A particle in a polyiamond of 21 triangles

·· ▼A ▲B ▼C ▲D ·· ··
·· ▲E ▼F ▲G ▼H ▲I ··
·· ▼J ▲K ▼L ▲M ▼N ▲O
▼P ▲Q ▼R ▲S ·· ·· ··
▲T ▼U ·· ·· ·· ·· ··

These equilateral triangles of side 1 are joined along their common edges. Bound the lowest eigenvalue λ₁ of the continuum −∇² with hard walls. How fast do the bounds converge?

Bounds are rounded outwards (lower ones down, upper ones up), and the tabulated levels μ are rounded down. Gaps and errors come from the printed numbers.

The area is 21√3/4, so Faber–Krahn gives λ₁ ≥ 1.998. Along the three lattice directions, chord lengths ℓ are at most (5, 3, 3) in G, H, K and L; (3, 3, 3) in E, F and J; (5, 3, 2) in D and R. Each chord costs at least π²/ℓ², |∇ψ|² is 2/3 of the three squared derivatives' sum, and no triangle, listed or not, has a smaller Σ1/ℓ² than the first, so λ₁ ≥ (2π²/3)(1/25 + 1/9 + 1/9) ≥ 1.725.

Crouzeix–Raviart functions are linear on each triangle and match only at edge midpoints. Their lowest level μ obeys μu = 16u − 4s, where s sums u over the other edges of an edge's two triangles. By Collatz–Wielandt, the largest s/u for any positive u on the 23 inner edges bounds μ from below:

edge | u | s | s/u ≤
AB | 29 | 34 + 60 = 94 | 3.242
BC | 34 | 29 + 60 + 24 = 113 | 3.324
BF | 60 | 29 + 34 + 53 + 84 = 200 | 3.334
CD | 24 | 34 + 45 = 79 | 3.292
DH | 45 | 24 + 79 + 46 = 149 | 3.312
EF | 53 | 60 + 31 + 84 = 175 | 3.302
EJ | 31 | 53 + 49 = 102 | 3.291
FG | 84 | 60 + 53 + 79 + 89 = 281 | 3.346
GH | 79 | 45 + 84 + 89 + 46 = 264 | 3.342
GL | 89 | 84 + 79 + 76 + 59 = 298 | 3.349
HI | 46 | 45 + 79 + 29 = 153 | 3.327
IN | 29 | 46 + 32 + 19 = 97 | 3.345
JK | 49 | 31 + 76 + 57 = 164 | 3.347
KL | 76 | 89 + 49 + 57 + 59 = 254 | 3.343
KR | 57 | 49 + 76 + 36 + 28 = 189 | 3.316
LM | 59 | 89 + 76 + 32 = 197 | 3.339
MN | 32 | 29 + 59 + 19 = 107 | 3.344
NO | 19 | 29 + 32 = 61 | 3.211
PQ | 17 | 36 + 18 = 54 | 3.177
QR | 36 | 57 + 17 + 18 + 28 = 120 | 3.334
QU | 18 | 17 + 36 + 6 = 59 | 3.278
RS | 28 | 57 + 36 = 93 | 3.322
TU | 6 | 18 | 3.000

So μ ≥ 16 − 4×298/89 = 232/89, from GL. Liu's bound 1/λ₁ ≤ 1/μ + (0.1893h)² allows for what such functions miss on triangles of side h. With h = 1 it gives λ₁ ≥ 2.384. From above, take a continuous piecewise linear ψ with these values on the lattice with h = 1/2, where dots lie on the wall:

     ·   ·   ·   ·   ·
       ·   4   7   6   ·
         ·  11  14  10   ·
       ·  10  17  17  10   ·
     ·   6  14  17  14   7   ·
       ·   7  11  10   7   3   ·
 ·   ·   ·   4   ·   ·   ·   ·   ·
   ·   0   1   1   ·
     ·   0   ·   ·   ·
   ·   0   ·
 ·   ·   ·

With Σψ² = 2408 and Σψψ′ = 5839 over neighbouring pairs, λ₁ ≤ 32(7224 − 5839)/(7224 + 5839) ≤ 3.393. On finer meshes, the same two methods give:

h | edges | μ | lower | upper | gap/upper | time
1/2 | 109 | 2.96344 | 2.8868 | 3.3860 | 15% | 10 ms
1/4 | 470 | 3.06429 | 3.0434 | 3.2069 | 5.1% | 30 ms
1/8 | 1948 | 3.10074 | 3.09536 | 3.15191 | 1.8% | 60 ms
1/16 | 7928 | 3.11438 | 3.11302 | 3.13373 | 0.66% | 0.5 s (also bounding λ₂ to λ₅)

Given λ₂ ≥ 6.92 from the last mesh, Lehmann–Goerisch with 2101 quartic functions narrows this to 3.123258 ≤ λ₁ ≤ 3.123333.

Against λ₁ ≈ 3.12330, halving h divides the lower bound's error by 2.96, 2.86 and 2.72 in turn, and the upper bound's by 3.14, 2.92 and 2.74. The widest corners are 300°, where ψ grows as r^(3/5), so the factor should tend to 2^(6/5) = 2.30 rather than 4.